The spin of six strongly repelling electrons on a seven-site cluster with 13 bonds

The seven sites have one orbital each, and the 13 bonds are 1–2–3–4–5–6, 1–3, 1–4, 1–5, 1–7, 2–4, 2–6, 3–7 and 4–7. The Hamiltonian is H = −t Σ hᵢⱼ + U Σ nᵢ↑nᵢ↓, where hᵢⱼ = Σσ (c†ᵢσ cⱼσ + h.c.) hops along a bond. Here t = −1, so energies are in units of |t|.

This finite Hubbard model holds six electrons, and E(S) is its lowest energy with total spin S. Which spin does the ground state have at large U, and from which U on can that be proved?

Each U that suffices for the proof is rounded up, as are bounds marked ≤, and any U up to which a trial state wins is rounded down. Ratios and percentages come from the printed numbers.

The one-electron levels are −2.39746, −1.29339, −1, −0.62067, 0.24292, 1.06976 and 3.99884. The fully polarized state fills the lowest six, for an energy of −3.9988 at any U. There is one hole, and the product of the matrix elements −t is positive around every loop, so Nagaoka's theorem puts that state among the lowest at U = ∞. Let T be the hopping, P project on states with no doubly occupied site, and Q = 1 − P. At U = ∞ only PTP is left.

S | multiplets in P | in Q | lowest of T | lowest of PTP
0 | 35 | 455 | −9.3817 | −3.4003
1 | 63 | 525 | −9.0024 | −3.7974
2 | 35 | 105 | −7.4661 | −3.9447
3 | 7 | 0 | −3.9988 | −3.9988

The septet wins at U = ∞, and since that state feels no repulsion, its energy E* ≈ −3.9988 is an upper bound at every U. For another spin, let γ be the height of PTP above E*, and κ the depth of T below E*, so that Q(H − E*)Q ≥ U − κ. With B = QTP, the Schur complement shows that this spin lies above E* once U > κ + ‖B(PTP − E*)⁻¹B†‖, and more crudely once U > κ + ‖B‖²/γ. For S = 2 the crude value is about 3.4673 + 17.37/0.0541. Keeping all of QHQ gives the exact U at which the spin passes E*. Each value is rounded up and verified (0.3 s in all), and covers every larger U.

S | κ | γ | ‖B‖² | U that suffices: crude | with the resolvent | with all of QHQ
0 | 5.3829 | 0.5985 | 26.94 | 50.4 | 25.1 | 18.3
1 | 5.0036 | 0.2014 | 23.37 | 122 | 40.9 | 34.8
2 | 3.4673 | 0.0541 | 17.37 | 325 | 83.2 | 79.1

So the ground state is a septet for every U ≥ 79.1. The crude test asks for 4.1 times that, and the resolvent for 1.05 times. Trial states show where full polarization fails. Moving the top electron to the lowest orbital with its spin reversed gains 3.4672, and costs U times the double occupancy Σ⟨nᵢ↑⟩⟨nᵢ↓⟩ = 2×0.7694×0.1361 + 0.8074×0.2375 + 0.7303×0.0008 + 0.6745×0.2259 + 0.5331×0.1612 + 0.7160×0.1023 ≈ 0.713. A Gutzwiller factor g on the doubly occupied amplitudes trades one for the other.

g | ⟨T⟩ − E* ≤ | double occupancy ≤ | beats E* for U <
1 | −3.4672 | 0.71339 | 4.86
0.7 | −3.2857 | 0.54947 | 5.97
0.5 | −2.7773 | 0.38358 | 7.24
0.3 | −1.6752 | 0.18302 | 9.15
0.2 | −0.8618 | 0.09055 | 9.51
0.1 | 0.0705 | 0.02429 | never

The best state with one reversed spin beats E* up to U = 79. The threshold for full polarization therefore lies between 79 and 79.1. The table's best Gutzwiller state gets to 12% of the latter. Uncertified values of E(S) − E*, for the spins that depend on U, are:

U | S = 0 | S = 1 | S = 2
2 | −3.032 | −3.151 | −2.226
5 | −1.512 | −1.631 | −1.148
10 | −0.516 | −0.686 | −0.521
20 | 0.055 | −0.177 | −0.200
50 | 0.386 | 0.065 | −0.034
100 | 0.493 | 0.135 | 0.012
200 | 0.546 | 0.168 | 0.033

Other electron numbers N < 7 go the same way.

N | E* | other S | κ | γ | ‖B‖² | U with the resolvent | with all of QHQ
2 | −3.9777 (S = 0) | 1 | −0.2869 | 0.2869 | 0.00 | 0 | 0
3 | −5.0368 (S = 1/2) | 3/2 | −0.3460 | 0.3460 | 0.00 | 0 | 0
4 | −5.4132 (S = 1) | 0 | 1.9685 | 0.3581 | 22.69 | 20.6 | 15.5
4 | the same | 2 | −0.1017 | 0.1017 | 0.00 | 0 | 0
5 | −5.2423 (S = 3/2) | 1/2 | 3.1394 | 0.3971 | 24.10 | 24.7 | 19.3
5 | the same | 5/2 | −0.1737 | 0.1737 | 0.00 | 0 | 0